Casimir bounds for V₁₂ as a 12-site fragment of the square lattice

All 12 sites are V⁴⁺ (s = 1/2). H = Σ J Sᵢ·Sⱼ over 15 bonds (model values, cm⁻¹):
J = 100 on 2–4, 3–4, 4–5, 4–6, 5–7, 6–9, 7–10, 8–9, 9–10, 9–12
J = 40 on 1–2, 1–3, 6–7, 8–11, 11–12
Bound E₀, the lowest of its 4096 energies, by splitting H into solvable pieces.

Bounds are rounded outwards (lower ones down, upper ones up). Gaps, the slack and its shares come from the printed numbers.

If H is a sum of pieces, E₀ is at least the sum of their lowest eigenvalues. S(A) sums the spins on the sites A, so S(A)² = Σ s(s+1) + 2Σ Sᵢ·Sⱼ. Two such spins of sizes a and b, coupled to c (written a ⊗ b → c), have S(A)·S(B) = [c(c+1) − a(a+1) − b(b+1)]/2. Images are under the 8 symmetries generated by (8 12), (2 3) and (1 11)(2 8)(3 12)(4 9)(5 10).

Minimizing each bond, E₀ ≥ −5×40×(1/2)×(1/2 + 1) − 10×100×(1/2)×(1/2 + 1) = −900. That would need S₄·S(2,3,5,6) = −4×0.75 = −3, below its minimum −1.5.

A star is a site with some of its neighbours. A linear program shares the couplings among stars:
  100 S₄·S(2,3,5,6) ≥ −100×(1/2)×(2 + 1) = −150; likewise S₉·S(6,8,10,12)
  40 S₇·S(5,6,10) ≥ −40×(1/2)×(3/2 + 1) = −50
  40 S₁·S(2,3) ≥ −40×(1/2)×(1 + 1) = −40; likewise S₁₁·S(8,12)
  60 S₇·S(5,10) ≥ −60×(1/2)×(1 + 1) = −60
Pairs in several pieces get their full J: 60 + 40 = 100 on 5–7 (and pairs equivalent by symmetry). So E₀ ≥ −2×150 − 50 − 2×40 − 60 = −490. Bicliques such as S(1,4)·S(2,3) gain nothing.

Any state's mean energy bounds E₀ from above. A collinear state with 2, 3, 5, 6, 8, 10, 12 down satisfies every bond and gives −10×25 − 5×10 = −300. In a coupled state Sᵢ acts as gᵢS(A) (projection theorem), with g = 1 at first. Joining A to B adds the energy K times the product S(A)·S(B), where K = Σ J gᵢgⱼ over the bonds between them:
  Align S(2,3) to 1: g = 1/2.
  Align S(5,6) to 1: g = 1/2.
  Align S(8,12) to 1: g = 1/2.
  Align S(9,11) to 1: g = 1/2.
  S₁ with S(2,3), 1/2 ⊗ 1 → 1/2: product (0.75 − 0.75 − 2)/2 = −1, K = 2×40×(1/2) = 40, energy −40; g scales by (0.75 − 1)/0.75 = −1/3 and 4/3.
  S(1,2,3) with S(5,6), 1/2 ⊗ 1 → 3/2: product (3.75 − 0.75 − 2)/2 = 0.5, K = 0, energy 0; g scales by (0.75 + 0.5)/3.75 = 1/3 and 2/3.
  S(1,2,3,5,6) with S₄, 3/2 ⊗ 1/2 → 1: product (2 − 3.75 − 0.75)/2 = −1.25, K = 2×100×(2/9) + 2×100×(1/3) = 1000/9, energy −1250/9; g scales by (3.75 − 1.25)/2 = 5/4 and −1/4.
  S(1…6) with S₁₀, 1 ⊗ 1/2 → 3/2: product (3.75 − 2 − 0.75)/2 = 0.5, K = 0, energy 0; g scales by (2 + 0.5)/3.75 = 2/3 and 1/3.
  S(1…6,10) with S₇, 3/2 ⊗ 1/2 → 1: product (2 − 3.75 − 0.75)/2 = −1.25, K = 100×(5/18) + 40×(5/18) + 100×(1/3) = 650/9, energy −1625/18; g scales by (3.75 − 1.25)/2 = 5/4 and −1/4.
  S(1…7,10) with S(8,12), 1 ⊗ 1 → 2: product (6 − 2 − 2)/2 = 1, K = 0, energy 0; g scales by 1/2 and 1/2.
  S(1…8,10,12) with S(9,11), 2 ⊗ 1 → 1: product (2 − 6 − 2)/2 = −3, K = 100×(25/144)×(1/2) + 2×100×(1/4)×(1/2) + 2×40×(1/4)×(1/2) + 100×(5/24)×(1/2) = 3895/72, energy −3895/24.
So E₀ ≤ −40 − 1250/9 − 1625/18 − 3895/24 = −10355/24, with S = 1.

method | certified E₀ | relative gap to −462.47
15 bonds | ≥ −900.00 | 95%
+ 38 stars | ≥ −490.00 | 6.0%
+ 4 bicliques | ≥ −490.00 | 6.0%
+ mixtures of S(A)², S(B)², S(A)·S(B) on pairs, ≤ 6 connected sites, stars or bicliques (<0.1 s) | ≥ −490.00 | 6.0%
SDP, ⟨O†O⟩ ≥ 0 for O linear in the spins (26 moments, <0.1 s) | ≥ −900.01 | 95%
SDP, O quadratic (426 moments, 0.4 s) | ≥ −465.47 | 0.65%
collinear | ≤ −300.00 | 35%
coupled | ≤ −431.45 | 6.7%
diagonalization (blocks ≤ 297, <0.1 s) | −462.48 to −462.47 | 0

Uncertified ⟨Sᵢ·Sⱼ⟩, averaged over images, in the ground state (coupled state in brackets): −0.475 (−0.438) on 1–2, −0.381 (−0.326) on 2–4, −0.325 (−0.365) on 4–5, −0.336 (−0.339) on 4–6, −0.457 (−0.382) on 5–7, −0.261 (−0.347) on 6–7. The last split's slack, −462.47 + 490 = 27.53, divides among its pieces by how far their means in that state (from unrounded correlations) exceed their minima:
piece | mean | minimum | share with images
100 S₄·S(2,3,5,6) | −142.3 | −150 | 56%
60 S₇·S(5,10) | −54.8 | −60 | 19%
40 S₁·S(2,3) | −38.03 | −40 | 14%
40 S₇·S(5,6,10) | −47.0 | −50 | 11%

Diagonalization finds S = 1 for the ground state. It puts other total spins, led by 0, above −424.81, so at least 37.66 cm⁻¹ higher.